Rydberg blockade on a ring of 20, at detuning Δ = 0

20 atoms are numbered around a ring, and atoms up to three places apart are blockaded. No such pair may be doubly excited. In units of half the Rabi frequency, H = −Σ σˣᵢ − Δk on the allowed configurations, where k counts excited atoms and Δ = 0. Bound the lowest energy E₀.

Bounds, including those on Hψ/ψ, ⟨k⟩ and the cliques' levels, are rounded outwards (lower ones down, upper ones up). Widths come from the printed bounds.

Keeping the blockade only inside the cliques {1,18,19,20}, {2,3,4,5}, {6,7,8,9}, {10,11,12,13}, {14,15,16,17} enlarges the space, which can only lower the energy. Each clique is then a superatom whose drive grows as √size, with lowest level −√4 = −2, so E₀ ≥ −5×2 = −10.

Off-diagonal elements are ≤ 0, so E₀ ≥ min Hψ/ψ for any ψ > 0 (Barta). The N(k) configurations with k excitations leave at most F(k) atoms free to be excited. Take ψ = 0.5ᵏ. Then Hψ/ψ (last column) is lowest for an excited set that leaves the most free:
k | N | such a set | its free atoms | F | −k/0.5 − 0.5F ≥
0 | 1 | {} | {1…20} | 20 | −10
1 | 20 | {1} | {5…17} | 13 | −8.5
2 | 130 | {1,5} | {9…17} | 9 | −8.5
3 | 300 | {1,5,9} | {13…17} | 5 | −8.5
4 | 175 | {1,5,9,13} | {17} | 1 | −8.5
5 | 4 | {1,5,9,13,17} | {} | 0 | −10
So this ψ gives E₀ ≥ −10.00. From above, ψ = 0.4ᵏ weights the rows by N×0.16ᵏ ≈ 1, 3.20, 3.33, 1.23, 0.115, 0.000419. The unrounded weights give ⟨k⟩ ≥ 1.578, so E₀ ≤ −(2/0.4)⟨k⟩ ≤ −7.89.

Now let ψ be any function of k. Barta gives E₀ ≥ −8.59 if every ratio r(k) = ψ(k+1)/ψ(k) has F(k)r(k) ≤ 8.59 − k/r(k−1). Rounding each down:
  r(0) = 8.59/20 → 0.4295
  r(1) = (8.59 − 1/0.4295)/13 → 0.4816
  r(2) = (8.59 − 2/0.4816)/9 → 0.493
  r(3) = (8.59 − 3/0.493)/5 → 0.5009
  r(4) = (8.59 − 4/0.5009)/1 → 0.6043
and finally 8.59 − 5/0.6043 ≈ 0.32 ≥ 0. This is a tridiagonal eigenproblem with squared off-diagonals (k+1)F(k) = 20, 26, 27, 20, 5. Rayleigh's upper bound replaces F(k) by its mean (k+1)N(k+1)/N(k), giving 20, 2²×130/20 ≈ 26.0, 3²×300/130 ≈ 20.8, 4²×175/300 ≈ 9.33, 5²×4/175 ≈ 0.571.

Barta's and Rayleigh's bounds, each optimized separately, with parameters counted after symmetry and widths relative to the 7.9449 that driving provably gains:
  ψ(k), from the two tridiagonal eigenvalues (5 parameters): [−8.5879, −7.9145], 8.5%
  × a factor per free atom (6 parameters): [−8.0834, −7.9430], 1.8%
  × pair factors at distance 2 in the blockade graph (8 parameters): [−8.0000, −7.9435], 0.71%
  eigenvector (all 630 configurations): [−7.9450, −7.9449]

Elsewhere ψ(k) gives [−3.83, −3.78] at Δ = −4, [−13.93, −12.27] at Δ = 2 and [−100.26, −100.02] at Δ = 20. For large Δ the ends approach −5Δ − 5/Δ and −5Δ − 0.571/Δ.